Five pairs in 10 levels of a triaxial oscillator, with a repulsion that is offset near the Fermi level

A grain has 10 twofold levels at ε₁, …, ε₁₀ = 0, 0.4, 2.2, 3.7, 4.5, 5.6, 7.1, 7.5, 7.9, 9. With b_i† creating a pair in level i and n_i = b_i†b_i = 0 or 1, H = Σ 2ε_i n_i − Σ G_ij b_i†b_j, where G_ij = 0.3 if both i and j lie in 4…7, and −0.3 otherwise. Bound the lowest energy E of 10 electrons that are all paired (252 states).

Bounds are rounded outwards (lower ones down, upper ones up). Gaps come from the printed numbers.

The best single filling of five levels gives E ≤ 21.6 + 0.3 = 21.9. Second-order perturbation theory lowers that by 0.3²/2.2 + 0.3²/3.8 + 0.3²/5.2 + 0.3²/6.2 + … (25 terms) ≈ 0.272, to 21.628, which the bounds below show to be over E. ⟨H⟩ is linear in the positive matrix P_ij = ⟨b_i†b_j⟩ of trace 5, and a single pair's energies are ≥ 0.16, 1.08, 4.60, 7.05, …, so E ≥ 5·0.16 = 0.80. Yang's cap of 5·6/10 = 3 on P's eigenvalues gives E ≥ 3·0.16 + 2·1.08 ≥ 2.64.

Projected BCS gives E ≤ 21.6802 and diagonalization gives E ≤ 21.5893, a gain of 0.3107 on the single filling, and gaps are shares of that. Minimizing ⟨H⟩ under more and more conditions that every state obeys (⪰ 0 marks a Gram matrix) gives lower bounds:
(1) P ⪰ 0, ⟨n_i⟩ ≤ 1 and Σ⟨n_i⟩ = 5 (55 moments, 20 ms): E ≥ 18.4237, gap 1019%. This optimum has |P(4,5)| = 0.90, above √((1 − ⟨n₄⟩)(1 − ⟨n₅⟩)) = √((1 − 1.00)(1 − 0.80)), which (2) forbids.
(2) Holes, ⟨b_i b_j†⟩ ⪰ 0 (55 moments, 20 ms): E ≥ 21.5816, gap 2.5%.
(3) Positive density matrices for all 45 sets of two levels (100 moments, 80 ms): E ≥ 21.5816, no gain to these digits.
(4) ⟨n_i n_j⟩ ⪰ 0 and Σ_j ⟨n_i n_j⟩ = 5⟨n_i⟩ (100 moments, 0.1 s): E ≥ 21.5816, no gain to these digits.
(5) The 20 matrices ⟨m b_i†b_j + (1 − m) b_j b_i†⟩ ⪰ 0, with m = n_k or 1 − n_k and i, j ≠ k (100 moments, 0.2 s): E ≥ 21.5816, no gain to these digits.
(6) Both halves of (5) separately, with Σ_(k≠i,j) ⟨n_k b_i†b_j⟩ = 4 P_ij for i ≠ j (460 moments, 0.4 s): E ≥ 21.5864, gap 0.93%.
At (5), dropping (2) gives 21.5541, (3) gives 21.5816 and (4) gives 21.5816.

Some of the moments at some of these optima (uncertified), beside the trial states':
optimum | (1) | (2) | (4) | (6) | projected BCS | diagonalization
⟨n₁⟩ | 1.00 | 1.00 | 1.00 | 1.00 | 1.00 | 1.00
⟨n₂⟩ | 1.00 | 1.00 | 1.00 | 1.00 | 1.00 | 1.00
⟨n₃⟩ | 1.00 | 0.99 | 0.99 | 0.99 | 1.00 | 0.99
⟨n₄⟩ | 1.00 | 0.98 | 0.98 | 0.98 | 0.98 | 0.98
⟨n₅⟩ | 0.80 | 0.95 | 0.95 | 0.96 | 0.95 | 0.96
⟨n₆⟩ | 0.15 | 0.05 | 0.05 | 0.05 | 0.05 | 0.05
⟨n₇⟩ | 0.05 | 0.01 | 0.01 | 0.01 | 0.01 | 0.01
⟨n₈⟩ | 0.00 | 0.01 | 0.01 | 0.01 | 0.003 | 0.01
⟨n₉⟩ | 0.00 | 0.005 | 0.005 | 0.004 | 0.002 | 0.004
⟨n₁₀⟩ | 0.00 | 0.003 | 0.003 | 0.003 | 0.001 | 0.003
P(5,1) | −0.75 | −0.01 | −0.01 | −0.01 | −0.01 | −0.01
P(5,4) | 0.90 | 0.03 | 0.03 | 0.03 | 0.03 | 0.03
P(5,6) | 0.35 | 0.18 | 0.18 | 0.18 | 0.18 | 0.17
P(5,7) | 0.20 | 0.09 | 0.09 | 0.08 | 0.09 | 0.08
P(5,10) | 0.00 | −0.04 | −0.04 | −0.03 | −0.03 | −0.03
P's top eigenvalue | 4.09 | 1.08 | 1.08 | 1.07 | 1.07 | 1.07

So E is 21.5864 to 21.5893, with the lower bound from step (6), whose own certificate isn't printed. Other sectors are bounded by separate runs of step (6) and of the trial states. With levels 5 and 6 blocked by single electrons (energy 4.5 + 5.6) and four pairs in the rest, the total is 23.1857 to 23.1860. Breaking that pair changes the energy by 1.5964 to 1.5996, against 1.1 without interaction. With levels 4 and 6 blocked by single electrons (energy 3.7 + 5.6) and four pairs in the rest, the total is 23.9750 to 23.9754. Breaking that pair changes the energy by 2.3857 to 2.3890, against 1.9 without interaction.